Bazley's bounds for two electrons in a three-dimensional trap, with screened Coulomb repulsion

Two electrons in ℝ³ have H = ½(p₁² + p₂² + r₁² + r₂²) + V in oscillator units, with V = 8/(r + r³) at distance r. E is the lowest level with relative angular momentum 3 (a triplet) and an unexcited centre of mass.

Bounds are rounded outwards (lower ones down, upper ones up). Gaps and other percentages come from the printed numbers.

Write the state as f(r) times the free r³ exp(−r²/4). On f, H = 6 + K + V, and means ⟨…⟩ have the weight r⁸ exp(−r²/2). Here Krᵏ = k rᵏ − k(k + 7) rᵏ⁻², so Kr² = −18 + 2r² and Kr⁴ = −44r² + 4r⁴. ⟨Krᵏ⟩ = 0 and ⟨r⟩ = μ = (128/35)√(2/π) ≈ 2.917978 give ⟨r²⟩ = 9, ⟨r³⟩ = 10μ, ⟨r⁴⟩ = 99, ⟨r⁵⟩ = 120μ, ⟨r⁶⟩ = 1287, ⟨r⁷⟩ = 1680μ, ⟨r⁸⟩ = 19305, ⟨r⁹⟩ = 26880μ and ⟨r¹¹⟩ = 483840μ.

K has eigenfunctions f₀ = 1, f₁ = 1 − (1/9)r² and f₂ = 1 − (2/9)r² + (1/99)r⁴, at 0, 2 and 4, and ⟨f₁²⟩ = ⟨1 − (2/9)r² + (1/81)r⁴⟩ = 1 − 2 + 11/9 = 2/9 and ⟨f₂²⟩ = ⟨1 − (4/9)r² + (62/891)r⁴ − (4/891)r⁶ + (1/9801)r⁸⟩ = 1 − 4 + 62/9 − 52/9 + 65/33 = 8/99. If P projects on the first n, Schwarz's inequality gives Bazley's V ≥ P(PV⁻¹P)⁻¹P. K plus this smaller operator is an n × n matrix with all other levels untouched, so its levels are lower bounds. V⁻¹ = (r + r³)/8 needs
⟨f₀|r + r³|f₀⟩ = ⟨r + r³⟩ = μ + 10μ = 11μ
⟨f₀|r + r³|f₁⟩ = ⟨r + (8/9)r³ − (1/9)r⁵⟩ = μ + (80/9)μ − (40/3)μ = −(31/9)μ
⟨f₁|r + r³|f₁⟩ = ⟨r + (7/9)r³ − (17/81)r⁵ + (1/81)r⁷⟩ = μ + (70/9)μ − (680/27)μ + (560/27)μ = (13/3)μ
⟨f₀|r + r³|f₂⟩ = ⟨r + (7/9)r³ − (7/33)r⁵ + (1/99)r⁷⟩ = μ + (70/9)μ − (280/11)μ + (560/33)μ = (29/99)μ
⟨f₁|r + r³|f₂⟩ = ⟨r + (2/3)r³ − (266/891)r⁵ + (10/297)r⁷ − (1/891)r⁹⟩ = μ + (20/3)μ − (10640/297)μ + (5600/99)μ − (8960/297)μ = −(523/297)μ
⟨f₂|r + r³|f₂⟩ = ⟨r + (5/9)r³ − (334/891)r⁵ + (58/891)r⁷ − (43/9801)r⁹ + (1/9801)r¹¹⟩ = (2579/1089)μ.
Normalized, V⁻¹ ≈ [[4.012, −2.665, 0.3759], [−2.665, 7.113, −4.793], [0.3759, −4.793, 10.69]], which is inverted before rounding.
n = 1 gives the level 8/(11μ) ≈ 0.249 < 2, so E − 6 ≥ 0.249.
For n = 2, inverting and adding K gives [[0.332, 0.124], [0.124, 2.187]], with lowest eigenvalue 1.2595 − √(0.9275² + 0.124²) ≈ 0.324 < 4, so E − 6 ≥ 0.323.
For n = 3, inverting and adding K gives [[0.3645, 0.1834, 0.0694], [0.1834, 2.2937, 0.1252], [0.0694, 0.1252, 4.1473]], with lowest eigenvalue 0.346 < 6, so E − 6 ≥ 0.346.

Rayleigh–Ritz in the same functions gives upper bounds. Here are the bounds on E − 6, with gaps relative to V's shift of this level, about 0.362.
n | lower | upper | gap
1 | 0.249 | 0.398 | 41%
2 | 0.323 | 0.368 | 12%
4 | 0.3546 | 0.3623 | 2.1%
8 | 0.36093 | 0.36162 | 0.19%
16 | 0.361546 | 0.361581 | 0.0097%
32 | 0.3615774 | 0.3615787 | 0.00036%
The last step divides the gap by 0.0097/0.00036 ≈ 27 ≈ 2^4.8, and 93% of the rest is the lower bound's, measured from the middle of the final enclosure. Even functions miss the cusp f′(0)/f(0) = 1. Inner projections and Rayleigh–Ritz on 12 powers of r, odd ones included (70 ms), give 0.36157860714 ≤ E − 6 ≤ 0.36157860783. Altogether 6.36157860714 ≤ E ≤ 6.36157860783.